Raising a lower bound with cutting planes, one fixed square at a time: 4 electrons in 3 orbitals of thioformamide with its C–H6 bond stretched to 2.60 Å

Thioformamide (CH₃NS, SMILES NC=S), with its C–H6 bond stretched from 1.09 to 2.60 Å. Bond lengths in Å: C–S 1.63. We keep 4 electrons in 3 atom-centred combinations of RHF/cc-pVDZ orbitals, and freeze the other 28. They are 1 = sp(C→H6), 2 = s(H6), 3 = p(S).

Let a_p and b_p remove an up and a down electron from orbital p, and E_pq = a_p†a_q + b_p†b_q. Then H = Σ h_pq E_pq + ½ Σ (pq|rs) (E_pq E_rs − δ_qr E_ps) is defined by these rounded integrals, with h_pq = h_qp and (pq|rs) = (qp|rs) = (rs|pq). Any others are set to zero. That can drop small repulsion integrals, apart from their mean field, which we add to h. With that and the rounding, this H is only a model of the active space. Energies are in millihartree.
h11 = −1293, h22 = −1019, h33 = −1197, h12 = −56, h13 = 89, h23 = −9
(11|11) = 611, (11|22) = 244, (11|33) = 274, (22|22) = 570, (22|33) = 153, (33|33) = 468
(12|12) = 6, (13|13) = 7, (23|23) = 2
(11|12) = −18, (11|13) = 6, (22|12) = −11, (22|13) = 6, (22|23) = −10, (33|12) = −2, (33|13) = −10, (33|23) = −3

E₀ is the lowest energy of this finite-basis H for N↑ = 2 up and N↓ = 2 down electrons. Write u_p = a_p†a_p and d_p = b_p†b_p for the occupations. ⟨H⟩ is linear in the moments, the expectation values of normal-ordered products, which make up the reduced density matrices (RDMs). As H is real, we can take the state to be real, so that a product and its adjoint have the same moment. We also average every state over exchanging up and down, so that ⟨d1⟩ = ⟨u1⟩ and so on. Minimizing ⟨H⟩ over all values of the moments that meet a chosen set of necessary conditions is a semidefinite program, and gives a lower bound (the variational 2-RDM method, or bootstrap).

The N-representability conditions that we impose are:
- Sum rules: ⟨(N↑ − 2)X⟩ = ⟨(N↓ − 2)X⟩ = 0, where X is 1, a_p†a_q or b_p†b_q.
- Box bounds: a product of occupations has a moment between 0 and 1, and any other moment is within ±0.5.
- ⟨A†A⟩ ≥ 0 for each single operator A that is a product of one or two creators or annihilators.
- The square O†O has ⟨O†O⟩ ≥ 0 for every real combination O of the operators in a chosen basis, so that their moment matrix ⟨A†B⟩ is positive semidefinite. It has a block for each way of changing N↑ and N↓, up to exchanging them: a†a (with b†b and 1), a†b, aa, ba, a†a†, a†b†, a and a†. Complete blocks give the P (pair), Q (hole pair) and G (particle–hole) conditions. With only two holes, Q alone would already be exact.

This H is small enough to diagonalize, so we do that first. To make a trial state, we take the main kets of the exact lowest state, and optimize and round their amplitudes. This trial state, which we don't normalize, gives an upper bound. In its kets, pq creates the singlet pair a_p†b_q† + a_q†b_p†, and pp creates a_p†b_p†.
ψ = 10|12 33⟩ + 5|11 23⟩ + 4|11 33⟩ + 4|22 33⟩ − 3|13 22⟩ + |11 22⟩
Its energy is U ≈ −3256.063, and its correlation energy, counted from the determinant of its most occupied natural orbitals, is 64. The orbitals hold 1.17, 1.06 and 1.77 electrons. By the gap we mean U minus the lower bound, and by a gain or loss a rise or fall of the lower bound. We also solve with complete blocks beforehand, and use that bound and E₀ to judge our progress and decide when to stop.

We start with an empty basis. The bound is then −3611.

Instead of enlarging the basis, we now add cutting planes: single conditions ⟨O†O⟩ ≥ 0, in which O has up to 3 terms with fixed coefficients. The problem is then a linear program. The most violated cut on a few operators is the lowest eigenvector of their moment matrix at the minimizer. We also try 1 − θ times that matrix plus θ times the trial state's, which favours an O that nearly annihilates ψ. The eigenvectors are scaled and rounded to integers.

If the square averages to −v at the minimizer and to s in ψ, then moving the minimizer a fraction v/(v + s) of the way to ψ satisfies the cut. So its gain has the ceiling gap × v/(v + s). At each step we search all the operators, in the basis or not, for small sets that give a violated cut, and shortlist up to ten by cheap estimates that use ψ. We make their cuts for θ = 0, 0.5, 0.8 and 0.95, and discard any that the minimizer satisfies. We try the rest by solving again, and keep the best. Those that we show or work through are picked afterwards: the winner, and a random sample that favours cuts from the same set. Choices are made before rounding, and ties or very near ties are broken arbitrarily. Gains, losses and computed bounds follow from the rounded gaps, so a very small gain or loss shows as zero. Moments, matrix entries, weights and other diagnostics are each rounded from unrounded values, so they can disagree in the last digits, or show as zero when small. Numbers are computed in floating point unless they are called proved. Proved bounds are rounded outwards, and the windows between them come from the printed numbers, as do percentages. By the minimizer we mean the optimal moments, taken near their analytic centre if they aren't unique.

Steps 1 to 3, showing only what we keep:
step | gap | θ | O | ⟨O†O⟩ | in ψ | ceiling | gain
1 | 355 | 0 | 2 a2a1 − a3a2 | −1.5 | 0.02 | 350 | 120
2 | 235.3 | 0.95 | 2 a3†b3† − a1†b3† − a3†b1† | −7.0 | 0.05 | 234 | 52.4
3 | 182.9 | 0.8 | 3 a3†b2 + a2†b2 | −2.5 | 0.02 | 181 | 16.6

The dual solution is a certificate: it writes ⟨H⟩ as the bound plus nonnegative terms, such as weighted squares. A term's slack is its value in ψ, so the slacks add up to the gap and show where the bound, or ψ, falls short. In a tight certificate, an operator's square can therefore have a large weight only if the operator nearly annihilates ψ. A certificate's split into squares isn't unique, so squares that we quote in different places can come from different splits.

Step 4. The gap is 166.3. We try 20 cuts, and show 8.
Terms with most slack, taking at most one from each block: 124(0.5 − ⟨a1†a2⟩) has 23; 124(0.5 − ⟨u3a1†a2⟩) has 23.
The minimizer has ⟨a1†b2†b1a2⟩ = −0.5 (0.33 in ψ; coefficient 12 in ⟨H⟩, counting every term with this moment) and ⟨d2a1†a2⟩ = 0.5 (0.18 in ψ; coefficient −44 in ⟨H⟩). For A = b2a1, B = b1a2 and C = b2a2,
⟨A†A⟩ = ⟨u1d2⟩ = 0.5
⟨A†B⟩ = ⟨a1†b2†b1a2⟩ = −0.5, ⟨B†B⟩ = ⟨u1d2⟩ = 0.5
⟨A†C⟩ = ⟨d2a1†a2⟩ = 0.5, ⟨B†C⟩ = ⟨d2a1†a2⟩ = 0.5, ⟨C†C⟩ = ⟨u2d2⟩ = 0
In ψ, these entries are 0.4485; 0.332, 0.4485; 0.1827, 0.1827, 0.1163.
θ | O | ⟨O†O⟩ | in ψ | ceiling | gain
0 | A + B − C | −2.0 | 0.95 | 113 | 12.0
0.5 | 2C − A − B | −4.0 | 0.56 | 146 | 18.0
0.8 | 3C − A − B | −6.0 | 0.42 | 155 | 18.0
0.95 | 4C − A − B | −8.0 | 0.50 | 157 | 18.0
0.95 | 2 a1†b2 + a2†b2 | −1.5 | 0.02 | 164 | 13.5
0 | a1†b1† + a2†b2† + a3†b3† | −3.0 | 0.27 | 153 | 10.0
0.8 | 2 a1†b3† + a2†b3† | −1.5 | <0.01 | 166 | 13.5
0 | 2 a3†b1† + a3†b2† | −1.5 | <0.01 | 166 | 13.5
We keep the square of 2 b2a2 − b2a1 − b1a2. To see why b2a2 and b1a2 go together, note that b2a2|22 33⟩ = b1a2|12 33⟩. These kets have amplitudes 4 and 10 in ψ, so they cancel in b2a2 − 0.4 b1a2. Its square averages to 0.042 in ψ, against 0.12 for b2a2 alone.

Step 5. The gap is 148.3. We try 17 cuts, and show 5.
The minimizer has ⟨u1d1⟩ = 1 (0.22 in ψ) and ⟨d1a1†a2⟩ = 0.5 (0.18 in ψ; coefficient −72 in ⟨H⟩). For A = a1†b1 and B = a2†b1,
⟨A†A⟩ = ⟨u1⟩ − ⟨u1d1⟩ = 0
⟨A†B⟩ = −⟨d1a1†a2⟩ = −0.5, ⟨B†B⟩ = ⟨u1⟩ − ⟨u1d2⟩ = 0.5
In ψ, these entries are 0.362; −0.183, 0.136.
θ | O | ⟨O†O⟩ | in ψ | ceiling | gain
0 | 2A + B | −1.5 | 0.85 | 95 | 2.5
0.5 | A + B | −0.50 | 0.13 | 118 | 19.0
0.95 | 3B + 2A | −1.5 | 0.48 | 112 | 9.5
0.95 | b1†b3 + b2†b3 | −0.50 | 0.25 | 99 | 2.5
0.5 | a1 − a2 + a3 | −1.0 | 0.57 | 94 | 7.0
We keep the square of a1†b1 + a2†b1. Note that a2†b1|11 33⟩ = −a1†b1|12 33⟩. These kets have amplitudes 4 and 10 in ψ, so they cancel in a2†b1 + 0.4 a1†b1. Its square averages to 0.048 in ψ, against 0.14 for a2†b1 alone.

Step 6. The gap is 129.3. We try 14 cuts, and show 5.
The minimizer has ⟨a1†b1†b2a2⟩ = −0.5 (0.05 in ψ; coefficient 12 in ⟨H⟩) and ⟨u1u2⟩ = 0.5 (0.12 in ψ). For A = a1†a2, B = b2†b1 and C = d3,
⟨A†A⟩ = ⟨u2⟩ − ⟨u1u2⟩ = 0
⟨A†B⟩ = ⟨a1†b1†b2a2⟩ = −0.5, ⟨B†B⟩ = ⟨u1⟩ − ⟨u1u2⟩ = 0.5
⟨A†C⟩ = ⟨d3a1†a2⟩ = 0.5, ⟨B†C⟩ = ⟨u3a1†a2⟩ = 0.5, ⟨C†C⟩ = ⟨u3⟩ = 0.5
In ψ, these entries are 0.42; 0.05, 0.47; 0.266, 0.316, 0.88.
θ | O | ⟨O†O⟩ | in ψ | ceiling | gain
0 | A + B − C | −2.0 | 0.71 | 95 | 8.5
0.8 | a1†a2 − u3 + b2†b1 | −2.0 | 0.71 | 95 | 8.5
0.95 | 5 a1†b1† + 2 a1†b2† | −5.0 | 0 | 129 | 36.7
0 | a1†b1† + a2†b2† + a3†b3† | −3.0 | 0.27 | 119 | 10.0
0.95 | 2 a1 − 2 a2 + a3 | −1.5 | 1.2 | 72 | 13.5
We keep the square of 5 a1†b1† + 2 a1†b2†. Note that a1†b1†|22 33⟩ = −a1†b2†|12 33⟩. These kets have amplitudes 4 and 10 in ψ, so they cancel in a1†b1† + 0.4 a1†b2†. Its square averages to 0 in ψ, against 0.053 for a1†b1† alone.

Step 7. The gap is 92.6. We try 7 cuts, and show 4.
The minimizer has ⟨a2†a3⟩ = 0.5 (0.18 in ψ; coefficient −36 in ⟨H⟩). For A = a2†b2† and B = a2†b3†,
⟨A†A⟩ = 1 − 2⟨u2⟩ + ⟨u2d2⟩ = 0
⟨A†B⟩ = −⟨a2†a3⟩ + ⟨d2a2†a3⟩ = −0.417, ⟨B†B⟩ = 1 − ⟨u2⟩ − ⟨u3⟩ + ⟨u2d3⟩ = 0
In ψ, these entries are 0.053; −0.0664, 0.083.
θ | O | ⟨O†O⟩ | in ψ | ceiling | gain
0 | A + B | −0.83 | 0.003 | 92 | 15.0
0 | a1†b1† + a2†b2† | −1.0 | 0.21 | 77 | 6.0
0.5 | a1†b1† + a3†b3† | −1.0 | 0.08 | 86 | 7.0
0.8 | a2†b2† + a3†b2† | −0.83 | 0.003 | 92 | 15.0
We keep the square of a2†b2† + a2†b3†. Note that a2†b2†|11 33⟩ = −a2†b3†|11 23⟩. These kets have amplitudes 4 and 5 in ψ, so they cancel in a2†b2† + 0.8 a2†b3†. Its square averages to 0 in ψ, against 0.053 for a2†b2† alone.

Step 8. The gap is 77.6. We try 9 cuts, and show 5.
The minimizer has ⟨a1†b1†b2a2⟩ = −0.5 (0.05 in ψ; coefficient 12 in ⟨H⟩) and ⟨a1†b1†b3a3⟩ = −0.5 (0.01 in ψ; coefficient 14 in ⟨H⟩). For A = a1†b1†, B = a2†b2† and C = a3†b3†,
⟨A†A⟩ = 1 − 2⟨u1⟩ + ⟨u1d1⟩ = 0
⟨A†B⟩ = ⟨a1†b1†b2a2⟩ = −0.5, ⟨B†B⟩ = 1 − 2⟨u2⟩ + ⟨u2d2⟩ = 0
⟨A†C⟩ = ⟨a1†b1†b3a3⟩ = −0.5, ⟨B†C⟩ = ⟨a2†b2†b3a3⟩ = −0.5, ⟨C†C⟩ = 1 − 2⟨u3⟩ + ⟨u3d3⟩ = 0
In ψ, these entries are 0.053; 0.053, 0.053; 0.0133, 0.013, 0.0033.
θ | O | ⟨O†O⟩ | in ψ | ceiling | gain
0 | A + B + C | −3.0 | 0.27 | 71 | 10.0
0.95 | 4C + A + B | −9.0 | 0.48 | 74 | 5.8
0 | a1†b2 − a2†b1 | −1.0 | 0.33 | 58 | 6.0
0.5 | a1†b1† + a2†b2† | −1.0 | 0.21 | 64 | 6.0
0 | a2†b3† + a3†b2† − a3†b3† | −2.7 | 0.40 | 68 | 6.0
We keep the square of a1†b1† + a2†b2† + a3†b3†.

Step 9. The gap is 67.6. We try 9 cuts, and show 4.
Terms with most slack: the square of a1†b1 + a2†b1 with weight 156 has 21; the square of a2†b2† with weight 304 has 16; the square of a1†b1† with weight 89 has 5.
The minimizer has ⟨d3a2†a3⟩ = 0.5 (0.17 in ψ; coefficient −12 in ⟨H⟩) and ⟨a2†b2†b3a3⟩ = 0.5 (0.01 in ψ; coefficient 4 in ⟨H⟩). For A = a2†b3, B = a3†b2 and C = a3†b3,
⟨A†A⟩ = ⟨u3⟩ − ⟨u2d3⟩ = 0.5
⟨A†B⟩ = −⟨a2†b2†b3a3⟩ = −0.5, ⟨B†B⟩ = ⟨u2⟩ − ⟨u2d3⟩ = 0
⟨A†C⟩ = −⟨d3a2†a3⟩ = −0.5, ⟨B†C⟩ = ⟨a2†a3⟩ − ⟨d3a2†a3⟩ = −0.417, ⟨C†C⟩ = ⟨u3⟩ − ⟨u3d3⟩ = 0
In ψ, these entries are 0.39; −0.01, 0.03; −0.17, 0.02, 0.11.
θ | O | ⟨O†O⟩ | in ψ | ceiling | gain
0 | A + B + C | −2.3 | 0.21 | 62 | 7.0
0.8 | 2B + 2C + A | −6.8 | 0.39 | 64 | 6.9
0.8 | 2 a1†b3† + a1†b2† | −1.5 | 0.05 | 65 | 4.5
0.8 | 2 a3†b1† + a2†b1† | −1.5 | 0.05 | 65 | 4.5
We keep the square of a2†b3 + a3†b2 + a3†b3.

Step 10. The gap is 60.6. We try 15 cuts, and show 4.
The minimizer has ⟨a2†b3†b2a3⟩ = −0.5 (0.08 in ψ; coefficient 4 in ⟨H⟩). For A = a2†b3† and B = a3†b2†,
⟨A†A⟩ = 1 − ⟨u2⟩ − ⟨u3⟩ + ⟨u2d3⟩ = 0
⟨A†B⟩ = ⟨a2†b3†b2a3⟩ = −0.5, ⟨B†B⟩ = 1 − ⟨u2⟩ − ⟨u3⟩ + ⟨u2d3⟩ = 0
In ψ, these entries are 0.08; 0.083, 0.08.
θ | O | ⟨O†O⟩ | in ψ | ceiling | gain
0 | A + B | −1.0 | 0.33 | 46 | 2.0
0.5 | 4 a1†b1† + a1†b2† | −0.30 | 0.12 | 43 | 5.0
0.8 | 3 a1†b1† + a2†b1† | −0.10 | 0.013 | 54 | 4.2
0.95 | a1†b3† − a3†b1† | −1.0 | 0 | 61 | 1.0
We keep the square of 4 a1†b1† + a1†b2†.

Step 11. The gap is 55.6. We try 18 cuts, and show 8.
The minimizer has ⟨a1†b2†b1a2⟩ = −0.5 (0.33 in ψ; coefficient 12 in ⟨H⟩) and ⟨a2†b3†b2a3⟩ = −0.5 (0.08 in ψ; coefficient 4 in ⟨H⟩). For A = a1†b1, B = a2†b2 and C = a3†b3,
⟨A†A⟩ = ⟨u1⟩ − ⟨u1d1⟩ = 0.477
⟨A†B⟩ = −⟨a1†b2†b1a2⟩ = 0.5, ⟨B†B⟩ = ⟨u2⟩ − ⟨u2d2⟩ = 0.46
⟨A†C⟩ = −⟨a1†b3†b1a3⟩ = −0.5, ⟨B†C⟩ = −⟨a2†b3†b2a3⟩ = 0.5, ⟨C†C⟩ = ⟨u3⟩ − ⟨u3d3⟩ = 0.019
In ψ, these entries are 0.36; −0.33, 0.42; −0.03, −0.08, 0.11.
θ | O | ⟨O†O⟩ | in ψ | ceiling | gain
0 | A − B + C | −2.0 | 1.7 | 30 | 1.9
0.5 | 2C + A − B | −4.0 | 2.1 | 36 | 2.0
0.8 | 3C + A | −2.4 | 1.2 | 37 | 0.8
0.5 | 2 a3†a2 + 2 b3†b2 − a2†a3 | −5.4 | 2.0 | 41 | 2.7
0.8 | 3 a3†a2 + 2 b3†b2 − b2†b3 | −8.3 | 2.9 | 41 | 2.8
0.95 | 5 a2†b2† + 2 a1†b2† | −5.2 | 0 | 56 | 3.1
0.8 | a2†b2† − a3†b3† | −1.0 | 0.03 | 54 | 1.0
0.8 | a2†b3† + a3†b2† | −1.0 | 0.33 | 42 | 2.0
We keep the square of 5 a2†b2† + 2 a1†b2†. Note that a2†b2†|11 33⟩ = −a1†b2†|12 33⟩. These kets have amplitudes 4 and 10 in ψ, so they cancel in a2†b2† + 0.4 a1†b2†. Its square averages to 0 in ψ, against 0.053 for a2†b2† alone.

Step 12. The gap is 52.5. We try 15 cuts, and show 6.
The minimizer has ⟨a2†b3†b2a3⟩ = −0.5 (0.08 in ψ; coefficient 4 in ⟨H⟩) and ⟨a2†b2†b3a3⟩ = 0.5 (0.01 in ψ; coefficient 4 in ⟨H⟩). For A = a3†a2, B = b3†b2 and C = b2†b3,
⟨A†A⟩ = ⟨u2⟩ − ⟨u2u3⟩ = 0.03
⟨A†B⟩ = ⟨a2†b3†b2a3⟩ = −0.5, ⟨B†B⟩ = ⟨u2⟩ − ⟨u2u3⟩ = 0.03
⟨A†C⟩ = ⟨a2†b2†b3a3⟩ = 0.5, ⟨B†C⟩ = 0, ⟨C†C⟩ = ⟨u3⟩ − ⟨u2u3⟩ = 0.45
In ψ, these entries are 0.116; 0.08, 0.12; 0.01, 0, 0.47.
θ | O | ⟨O†O⟩ | in ψ | ceiling | gain
0 | 2A + 2B − C | −5.3 | 2.0 | 38 | 2.1
0.8 | 2A − C + B | −3.4 | 1.3 | 38 | 1.7
0.8 | 2 b3†b2 − a2†a3 + a3†a2 | −3.4 | 1.3 | 38 | 1.7
0.8 | a3†a2 + b3†b2 | −0.94 | 0.40 | 37 | 1.2
0 | a1†b3† + a2†b3† | −0.27 | 0.013 | 50 | 6.9
0 | a2†b2† − a3†b3† | −1.0 | 0.03 | 51 | 1.0
We keep the square of a1†b3† + a2†b3†. The operator a2†b3† + 1.1 a1†b3† puts an electron into the bonding combination of s(H6) and sp(C→H6), φ2 + 1.1φ1 (where φ_p is orbital p), which already holds 0.87 up electrons. So its square averages to only 0.010 in ψ, against 0.083 for a2†b3† alone.

Step 13. The gap is 45.6. We try 19 cuts, and show 8.
Terms with most slack: 38(0.5 + ⟨a1†a3⟩) has 11; 38(0.5 + ⟨u2a1†a3⟩) has 11.
The minimizer has ⟨u1u2⟩ = 0.5 (0.12 in ψ) and ⟨u2a1†a3⟩ = −0.5 (−0.22 in ψ; coefficient 24 in ⟨H⟩). For A = a1†a2 and B = a3†a2,
⟨A†A⟩ = ⟨u2⟩ − ⟨u1u2⟩ = 0
⟨A†B⟩ = −⟨u2a1†a3⟩ = 0.5, ⟨B†B⟩ = ⟨u2⟩ − ⟨u2u3⟩ = 0.5
In ψ, these entries are 0.4153; 0.216, 0.1163.
θ | O | ⟨O†O⟩ | in ψ | ceiling | gain
0 | 2A − B | −1.5 | 0.91 | 28.4 | 6.8
0.5 | A − B | −0.50 | 0.10 | 38 | 16.7
0.8 | 3B − 2A | −1.5 | 0.12 | 42 | 21.4
0.95 | 5B − 3A | −2.5 | 0.17 | 43 | 22.3
0.95 | 5 b3†b2 − 3 b1†b2 | −2.5 | 0.17 | 43 | 22.3
0.95 | a1†b3† − a3†b1† | −1.0 | 0 | 46 | 1.0
0 | 2 a2†b2† + a2†b3† | −0.50 | 0.030 | 43 | 4.4
0.5 | a1† − a3† | −0.50 | 0.10 | 38 | 16.7
We keep the square of 5 a3†a2 − 3 a1†a2. The operator a1†a2 − 1.9 a3†a2 puts an electron into the bonding combination of sp(C→H6) and p(S), φ1 − 1.9φ3, which already holds 1.00 up electrons. So its square averages to only 0.014 in ψ, against 0.42 for a1†a2 alone.

Step 14. The gap is 23.25. We try 14 cuts, and show 6.
The minimizer has ⟨a2†b3†b2a3⟩ = −0.5 (0.08 in ψ; coefficient 4 in ⟨H⟩) and ⟨d2a2†a3⟩ = 0.32 (0.12 in ψ; coefficient −40 in ⟨H⟩). For A = b2a2, B = b3a2 and C = b2a3,
⟨A†A⟩ = ⟨u2d2⟩ = 0.385
⟨A†B⟩ = ⟨d2a2†a3⟩ = 0.317, ⟨B†B⟩ = ⟨u2d3⟩ = 0.515
⟨A†C⟩ = ⟨d2a2†a3⟩ = 0.317, ⟨B†C⟩ = ⟨a2†b3†b2a3⟩ = −0.5, ⟨C†C⟩ = ⟨u2d3⟩ = 0.515
In ψ, these entries are 0.116; 0.116, 0.50; 0.116, 0.08, 0.50.
θ | O | ⟨O†O⟩ | in ψ | ceiling | gain
0 | A − B − C | −0.85 | 0.81 | 11.9 | 1.70
0.5 | 2A − B − C | −1.0 | 0.70 | 13.7 | 1.93
0.8 | 3A − B − C | −0.31 | 0.81 | 6.4 | 0.62
0.5 | 2 a3†b3 + a1†b1 − a2†b2 | −3.5 | 2.1 | 14.5 | 1.49
0.8 | 2 a3†b2 + a2†b2 − a3†b3 | −2.0 | 0.30 | 20.2 | 3.06
0.5 | a2†b3† + a3†b2† | −1.0 | 0.33 | 17.5 | 1.33
We keep the square of 2 a3†b2 + a2†b2 − a3†b3. The operator a2†b2 + 2.4 a3†b2 puts an electron into the combination of orbitals φ2 + 2.4φ3, which already holds 0.96 up electrons. So its square averages to only 0.049 in ψ, against 0.42 for a2†b2 alone.

Steps 15 to 19, showing only what we keep:
step | gap | θ | O | ⟨O†O⟩ | in ψ | ceiling | gain
15 | 20.19 | 0.5 | 3 a2a1 − a3a1 − a3a2 | −0.80 | 0.17 | 16.7 | 2.84
16 | 17.35 | 0.8 | 2 a3†b3† − a1†b3† | −0.50 | 0.003 | 17.2 | 1.00
17 | 16.35 | 0 | a1†b1† − a2†b2† | −1.0 | 0 | 16.4 | 0.96
18 | 15.39 | 0 | 11 a3† − 5 a1† + 2 a2† | −1.0 | 0.84 | 8.4 | 0.42
19 | 14.97 | 0 | 3 a3†b2 − 2 a3†b1 | −0.28 | 0.047 | 12.8 | 0.57

With 19 cuts, the bound is −3270.46 and the gap is 14.40. We stop here to keep the program small. These are the cuts' weights in the final certificate, and what each is now worth:
step | gain when added | weight now | loss if removed now
1 | 120 | 1.4 | 0.14
2 | 52.4 | 7.0 | 7.00
3 | 16.6 | 5.3 | 11.18
4 | 18.0 | 6.0 | 5.51
5 | 19.0 | 0 | 0.00
6 | 36.7 | 10 | 20.6
7 | 15.0 | 0 | 0.00
8 | 10.0 | 7.0 | 19.1
9 | 7.0 | 5.0 | 9.59
10 | 5.0 | 5.6 | 1.26
11 | 3.1 | 16 | 37.1
12 | 6.9 | 137 | 18.1
13 | 22.3 | 8.8 | 16.2
14 | 3.06 | 2.0 | 3.53
15 | 2.84 | 0 | 0.00
16 | 1.00 | 2.0 | 1.00
17 | 0.96 | 1.0 | 0.96
18 | 0.42 | 0.86 | 0.89
19 | 0.57 | 3.6 | 0.57
Putting the cuts' terms into the basis instead (25 more operators), so that the solver can choose the coefficients, leaves a gap of 0.167.

For comparison, we can always take the most violated cut that we find, with θ = 0. That gives these cuts and gaps: a1†b1† + a2†b2† + a3†b3† → 345; a1†b3† + a3†b1† − a3†b3† → 315; 2 a3†a2 + 2 b3†b2 − u3 → 311; b1a1 − b2a1 − b1a2 → 299.4; a1†b3† + a2†b3† − a3†b1† → 290.4; a1†b3† + a2†b3† + a3†b1† → 281.4; a2†b1 − a2†b2 − a3†b3 → 267.9; a1†b1 − a1†b2 − a2†b2 → 261.9; a2†b3† + a3†b2† + a3†b3† → 254.9; a1†b1† − a2†b2† + a3†b3† → 253.9. After as many cuts, the search above had 55.6.

Completing every block, which gives all of P, Q and G, would leave a gap of 0.167. Adding the T1 and T2 conditions as well, ⟨O†O + OO†⟩ ≥ 0 for every cubic O, would leave 0.167.

For a proof in whole numbers, we take the conditions that we chose, and leave out operators or split blocks wherever that loses little. We then search for whole numbers near their sum-of-squares certificate for 10⟨H⟩, by lattice reduction and simulated annealing, having found nothing good enough for ⟨H⟩, 2⟨H⟩ or 4⟨H⟩.

Single squares, with |O|² = O†O: 88|5 a3†a2 − 3 a1†a2|² + 34|3 a3†b2 − 2 a3†b1|² + 56|3 a3†b2 + a2†b2|² + 46|a2†b3 + a3†b2 + a3†b3|² + 16|2 a3†b2 + a2†b2 − a3†b3|² + 60|2 b2a2 − b2a1 − b1a2|² + 2767|a3†b3†|² + 228|a2†b2†|² + 70|2 a3†b3† − a1†b3† − a3†b1†|² + 21|2 a3†b3† − a1†b3†|² + 1386|a1†b3† + a2†b3†|² + 69|a1†b1† + a2†b2† + a3†b3†|² + 105|5 a1†b1† + 2 a1†b2†|² + 55|4 a1†b1† + a1†b2†|² + 165|5 a2†b2† + 2 a1†b2†|² + 9|a1†b1† − a2†b2†|² + 9|11 a3† − 5 a1† + 2 a2†|²
Sum rules: (N↑ − 2)(−8033 + 2836 u1 − 80 a1†a2 − 2400 a1†a3 + 2716 u2 + 2504 u3 + 2527 d1 − 3260 b1†b2 + 240 b1†b3 + 1098 d2 + 1542 d3)
Subtract the averages of all these from 10⟨H⟩. For example, these coefficients of 10⟨H⟩ split as follows:
⟨a1†a2⟩: −2240 = −8840 (single squares) + 6600 (sum rules)
⟨a1†a3⟩: 3560 = 1634 (single squares) + 1920 (sum rules) + 6 (remainder)
⟨a2†a3⟩: −360 = −368 (single squares) + 8 (remainder)
⟨d1a1†a2⟩: −720 = 2540 (single squares) − 3260 (sum rules)
⟨d1a1†a3⟩: 240 = 240 (sum rules)
⟨u2a1†a3⟩: 240 = 2640 (single squares) − 2400 (sum rules)
⟨a1†b2†b1a2⟩: 120 = 120 (single squares)
⟨d2a1†a2⟩: −440 = 2820 (single squares) − 3260 (sum rules)
⟨d3a1†a3⟩: −400 = −644 (single squares) + 240 (sum rules) + 4 (remainder)
⟨d2a2†a3⟩: −400 = −400 (single squares)
The remainder is −32698 − 5⟨u3⟩ + 3⟨u2d2⟩ + 6⟨a1†a3⟩ + 8⟨a2†a3⟩ + 4⟨d3a1†a3⟩ + 2⟨a1†b1†b3a3⟩ + 8⟨a2†b3†b2a3⟩ − 6⟨a2†b2†b3a3⟩, which by the box bounds is at least −32720.
So E₀ ≥ −32720/10. The computed bound was −3270.46, so this shorter proof gives up 1.54.

With the trial state, we have proved −3272.00 ≤ E₀ ≤ −3256.06, a window of 15.94, or 25% of ψ's correlation energy. Our earlier diagonalization gave E₀ ≈ −3256.23, so the lower bound is off by 15.77 and the upper by 0.17.